A self-gravitating Bose mixture of 10 + 2 particles with masses 1 and 3

In the 3D continuum (ħ = 1), 10 bosons A of mass 1 and 2 bosons B of mass 3 attract through −g/r, with g = 1 for AA, 9 for BB and 3 for AB. Bound the lowest energy E at zero total momentum.

Final and intermediate bounds are rounded outwards (lower ones down, upper ones up). Gaps come from the printed bounds.

1. Sharing the kinetic energy. Give like pairs k = (pᵢ − pⱼ)/2, and unlike ones, with i in A, k = xpᵢ − ypⱼ, where x + y = 1. Each k is conjugate to its pair's separation, so if the kinetic energy is Σ ak², H is a sum of hydrogen atoms, each at least −g²/(4a). Let S and S′ be each species' sum of p², and ±Q its total momentum. Then Σ k² is (10S − Q²)/4 over AA, (2S′ − Q²)/4 over BB, and 2x²S + 10y²S′ + 2xyQ² over AB. Matching the kinetic energy fixes the three a. The best x below comes from a scan.
x = 3/4: (1/8)(10S − Q²)/4 + (1/8)(2S′ − Q²)/4 + (1/6)(9S/8 + 5S′/8 + 3Q²/8) = S/2 + S′/6,
so E ≥ −(45·1²/(1/8) + 9²/(1/8) + 20·3²/(1/6))/4 = −522.
x = 0.82: (437/5547)(10S − Q²)/4 + (1039/5547)(2S′ − Q²)/4 + (1250/5547)(1.3448S + 0.324S′ + 0.2952Q²) = S/2 + S′/6,
so E ≥ −(45·1²/(437/5547) + 9²/(1039/5547) + 20·3²/(1250/5547))/4 ≥ −450.7.

2. Local energy. For ψ > 0, E is at least the least Hψ/ψ (Barta). Take a product of e^(−cr) over pairs, with c = μg and μ the reduced mass. Every 1/r cancels, each pair leaves −c²/(2μ), and each angle leaves −w cos θ, with w the product of the corner's two c over its mass. Maximize each triangle's three angles together. With unit vectors eᵢ along the opposite sides, taken round the triangle, Σ wᵢ cos θᵢ = w₁w₂w₃(Σ 1/wᵢ² − |Σ eᵢ/wᵢ|²)/2. Drop the square, unless one 1/w outweighs the other two: then the maximum is on a line, the two larger w less the smallest. Here c = 1/2 for AA, 27/2 for BB and 9/4 for AB, and the pairs leave −45·(1/4) − 243/4 − 20·(27/8) = −279/2.
120 triangles AAA: w = 1/4, 1/4, 1/4 give at most 3·(1/4)/2 = 0.375
90 triangles AAB: w = 9/8, 9/8, 27/16 give at most ((27/16)·(9/8)/(9/8) + (27/16)·(9/8)/(9/8) + (9/8)·(9/8)/(27/16))/2 ≤ 2.063
Ten triangles ABB: w = 81/16, 81/8, 81/8 give at most 81/8 + 81/8 − 81/16 ≤ 15.19
So E ≥ −279/2 − 120·0.375 − 90·2.063 − 10·15.19 ≥ −522.1.

3. Product states. Any state bounds E from above, by −V²/(4T) after the best dilation, where V is its attraction and T its kinetic energy less the centre of mass's. N particles of mass m add N(1/m − 1/16)⟨p²⟩/2 to T. Clouds from e^(−ar) and e^(−br) have ⟨1/r₁₂⟩ = ab(a² + 3ab + b²)/(a + b)³, which is 5a/8 at a = b. For e^(−ar²/2) and e^(−br²/2) it's 2√(ab/(π(a + b))). T is 75/16 of an A's ⟨p²⟩ plus 13/48 of a B's.
With A in e^(−2r) and B in e^(−5r), T = (75/16)·4 + (13/48)·25 = 1225/48 and V = 45·5·2/8 + 9·5·5/8 + 60·2·5·(2² + 3·2·5 + 5²)/7³ ≥ 187.58. So E ≤ −187.58²/(4·(1225/48)) ≤ −344.6.
With A in e^(−r²/2) and B in e^(−5r²/2), T = 1.5·(75/16 + (13/48)·5) = 145/16 and V = (2/√π)(45·√(1/2) + 9·√(5/2) + 60·√(5/6)) ≥ 113.76. So E ≤ −113.76²/(4·(145/16)) ≤ −357.0.

Result: −450.7 ≤ E ≤ −357.0. Relative to the trial state's total binding, 357.0, the gaps are 46.2% (shared kinetic energy at x = 3/4), 26.2% (shared kinetic energy at x = 0.82) and 46.2% (local energy). Alone, each species' energy is at least −N²(N − 1)mg²/16 (Hall–Post), or −225/4 − 243/4 in all, so mixing gains at least 240.

Second case. 10 bosons A of mass 1 and 2 bosons B of mass 3 attract through −g/r, with g = 1 for AA, 1 for BB and 1 for AB.

1. Sharing the kinetic energy.
x = 3/4: (1/8)(10S − Q²)/4 + (1/8)(2S′ − Q²)/4 + (1/6)(9S/8 + 5S′/8 + 3Q²/8) = S/2 + S′/6,
so E ≥ −(45·1²/(1/8) + 1²/(1/8) + 20·1²/(1/6))/4 = −122.
x = 0.7: (53/363)(10S − Q²)/4 + (31/363)(2S′ − Q²)/4 + (50/363)(0.98S + 0.9S′ + 0.42Q²) = S/2 + S′/6,
so E ≥ −(45·1²/(53/363) + 1²/(31/363) + 20·1²/(50/363))/4 ≥ −116.3.

2. Local energy. Here c = 1/2 for AA, 3/2 for BB and 3/4 for AB, and the pairs leave −45·(1/4) − 3/4 − 20·(3/8) = −39/2.
120 triangles AAA: w = 1/4, 1/4, 1/4 give at most 3·(1/4)/2 = 0.375
90 triangles AAB: w = 3/8, 3/8, 3/16 give at most 3/8 + 3/8 − 3/16 = 0.5625
Ten triangles ABB: w = 9/16, 3/8, 3/8 give at most ((9/16)·(3/8)/(3/8) + (9/16)·(3/8)/(3/8) + (3/8)·(3/8)/(9/16))/2 = 0.6875
So E ≥ −39/2 − 120·0.375 − 90·0.5625 − 10·0.6875 = −122.

3. Product states. T is 75/16 of an A's ⟨p²⟩ plus 13/48 of a B's.
With A in e^(−3r) and B in e^(−5r), T = (75/16)·9 + (13/48)·25 = 1175/24 and V = 45·5·3/8 + 5·5/8 + 20·3·5·(3² + 3·3·5 + 5²)/8³ ≥ 133.78. So E ≤ −133.78²/(4·(1175/24)) ≤ −91.3.
With A in e^(−r²) and B in e^(−5r²/2), T = 1.5·((75/16)·2 + (13/48)·5) = 515/32 and V = (2/√π)(45·√1 + √(5/2) + 20·√(10/7)) ≥ 79.534. So E ≤ −79.534²/(4·(515/32)) ≤ −98.2.

Result: −116.3 ≤ E ≤ −98.2. Relative to the trial state's total binding, 98.2, the gaps are 24.2% (shared kinetic energy at x = 3/4), 18.4% (shared kinetic energy at x = 0.7) and 24.2% (local energy). Alone, each species' energy is at least −N²(N − 1)mg²/16 (Hall–Post), or −225/4 − 3/4 in all, so mixing gains at least 41.2.

Third case. 10 bosons A of mass 1 and 2 bosons B of mass 3 attract through −g/r, with g = 1 for AA, 1 for BB and 2 for AB.

1. Sharing the kinetic energy.
x = 3/4: (1/8)(10S − Q²)/4 + (1/8)(2S′ − Q²)/4 + (1/6)(9S/8 + 5S′/8 + 3Q²/8) = S/2 + S′/6,
so E ≥ −(45·1²/(1/8) + 1²/(1/8) + 20·2²/(1/6))/4 = −212.
x = 0.77: (1579/13824)(10S − Q²)/4 + (1963/13824)(2S′ − Q²)/4 + (625/3456)(1.1858S + 0.529S′ + 0.3542Q²) = S/2 + S′/6,
so E ≥ −(45·1²/(1579/13824) + 1²/(1963/13824) + 20·2²/(625/3456))/4 ≥ −210.9.

2. Local energy. Here c = 1/2 for AA, 3/2 for BB and 3/2 for AB, and the pairs leave −45·(1/4) − 3/4 − 20·(3/2) = −42.
120 triangles AAA: w = 1/4, 1/4, 1/4 give at most 3·(1/4)/2 = 0.375
90 triangles AAB: w = 3/4, 3/4, 3/4 give at most 3·(3/4)/2 = 1.125
Ten triangles ABB: w = 9/4, 3/4, 3/4 give at most ((9/4)·(3/4)/(3/4) + (9/4)·(3/4)/(3/4) + (3/4)·(3/4)/(9/4))/2 = 2.375
So E ≥ −42 − 120·0.375 − 90·1.125 − 10·2.375 = −212.

3. Product states. T is 75/16 of an A's ⟨p²⟩ plus 13/48 of a B's.
With A in e^(−7r) and B in e^(−13r), T = (75/16)·49 + (13/48)·169 = 6611/24 and V = 45·5·7/8 + 5·13/8 + 40·7·13·(7² + 3·7·13 + 13²)/20³ ≥ 428.40. So E ≤ −428.40²/(4·(6611/24)) ≤ −166.5.
With A in e^(−r²/2) and B in e^(−3r²/2), T = 1.5·(75/16 + (13/48)·3) = 33/4 and V = (2/√π)(45·√(1/2) + √(3/2) + 40·√(3/4)) ≥ 76.374. So E ≤ −76.374²/(4·(33/4)) ≤ −176.7.

Result: −210.9 ≤ E ≤ −176.7. Relative to the trial state's total binding, 176.7, the gaps are 20.0% (shared kinetic energy at x = 3/4), 19.4% (shared kinetic energy at x = 0.77) and 20.0% (local energy). Alone, each species' energy is at least −N²(N − 1)mg²/16 (Hall–Post), or −225/4 − 3/4 in all, so mixing gains at least 119.7.